The size of the ground state of a Woods–Saxon well, from energies alone

In the continuum in three dimensions, H = −21∇² + V(r), in MeV and fm, with V(r) = −50/(1 + e^((r − 5.5)/0.8)). Without its wavefunction, bound the ground state's kinetic energy ⟨T⟩, ⟨r²⟩, ⟨1/r⟩, the probability P of r < 3, and the polarizability α, defined by the second-order shift −½αF² under a potential Fz. Each gap is relative to the middle of its interval.

Bounds are rounded outwards (lower ones down, upper ones up), and the least transition energy Δ is rounded down. Gaps and other percentages come from the printed numbers.

Validated node counts give −41.310065 < E < −41.310064 for the ground state, and put the lowest p level above −33.855346. So every dipole transition costs at least Δ = 7.45471. The Thomas–Reiche–Kuhn sum Σ(Eₙ − E)|⟨n|z|0⟩|² = 21 then gives ⟨r²⟩ ≤ 63/Δ ≤ 8.4511 and ⟨T⟩ ≥ 3Δ/4 ≥ 5.5910 (Bertlmann–Martin).

For any f, the ground-state energy E(δ) of H + δf is concave in δ, with slope ⟨f⟩ at 0. So ⟨f⟩ lies between (E(δ) − E)/δ and (E − E(−δ))/δ, which need only lower bounds on E(±δ) and the upper bound on E. A numerical wavefunction was used to choose the size of δ, but any δ gives valid bounds.

For f = T, which changes the mass:
δ | E(δ) above | lower | E(−δ) above | upper | gap
0.1 | −40.7491 | 5.60 | −41.8910 | 5.81 | 3.7%
0.02 | −41.196352 | 5.685 | −41.424570 | 5.726 | 0.72%
0.004 | −41.287260 | 5.7010 | −41.332902 | 5.7095 | 0.15%

For f = r², H − δf is unbounded below, which gives no upper bound:
δ | E(δ) above | lower
0.1 | −40.4911 | 8.18
0.02 | −41.142865 | 8.359
0.004 | −41.276483 | 8.3952

For f = 1/r:
δ | E(δ) above | lower | E(−δ) above | upper | gap
2 | −40.3977 | 0.456 | −42.2473 | 0.469 | 2.8%
0.4 | −41.125666 | 0.4609 | −41.495456 | 0.4635 | 0.56%
0.08 | −41.273106 | 0.46197 | −41.347063 | 0.46249 | 0.11%

For P, f is 1 inside r = 3 and 0 outside:
δ | E(δ) above | lower | E(−δ) above | upper | gap
1 | −40.6942 | 0.615 | −41.9449 | 0.635 | 3.2%
0.2 | −41.185346 | 0.6235 | −41.435540 | 0.6274 | 0.62%
0.04 | −41.285060 | 0.62510 | −41.335100 | 0.62590 | 0.13%

From ⟨T⟩ ≤ 5.7095, Heisenberg's inequality gives ⟨r²⟩ ≥ 47.25/⟨T⟩ ≥ 8.2756, and its Coulomb version gives ⟨1/r⟩ ≤ √(⟨T⟩/21) ≤ 0.52143. The first is exact for a Gaussian and the second for an exponential. At the uncertified true values, ⟨T⟩ ≈ 5.7053, ⟨r²⟩ ≈ 8.4043 and ⟨1/r⟩ ≈ 0.46223, these two inequalities miss by 1.5% and 13%, while the sum rule misses ⟨r²⟩ by 0.56% and ⟨T⟩ by 2.0%.

Altogether 8.3952 ≤ ⟨r²⟩ ≤ 8.4511. Since α = 2Σ|⟨n|z|0⟩|²/(Eₙ − E), Cauchy–Schwarz with the sum rule gives α ≥ ⟨r²⟩²/94.5 ≥ 0.7458 (Kirkwood), and replacing each denominator by Δ gives α ≤ 2⟨r²⟩/(3Δ) ≤ 0.7558.

The same steps for other parameters, each with its own small δ:
- V = −50/(1 + e^((r − 4)/0.8)) has Δ = 11.306 and 8.479 ≤ ⟨T⟩ ≤ 8.515, so 5.549 ≤ ⟨r²⟩ ≤ 5.573, which miss the uncertified 5.5676 by 0.33% and 0.097%. Concavity gives ⟨r²⟩ ≥ 5.560, so 0.327 ≤ α ≤ 0.329.
- V = −50/(1 + e^((r − 5.5)/0.5)) has Δ = 6.7137 and 5.035 ≤ ⟨T⟩ ≤ 5.321, so 8.879 ≤ ⟨r²⟩ ≤ 9.384, which miss the uncertified 9.2603 by 4.1% and 1.3%. Concavity gives ⟨r²⟩ ≥ 9.254, so 0.906 ≤ α ≤ 0.932.
- V = −50/(1 + e^((r − 7)/0.5)) has Δ = 4.3515 and 3.263 ≤ ⟨T⟩ ≤ 3.549, so 13.31 ≤ ⟨r²⟩ ≤ 14.48, which miss the uncertified 14.216 by 6.4% and 1.9%. Concavity gives ⟨r²⟩ ≥ 14.20, so 2.13 ≤ α ≤ 2.22.
- V = −50/(1 + e^((r − 7)/0.8)) has Δ = 4.9839 and 3.737 ≤ ⟨T⟩ ≤ 3.901, so 12.11 ≤ ⟨r²⟩ ≤ 12.65, which miss the uncertified 12.508 by 3.2% and 1.1%. Concavity gives ⟨r²⟩ ≥ 12.49, so 1.65 ≤ α ≤ 1.70.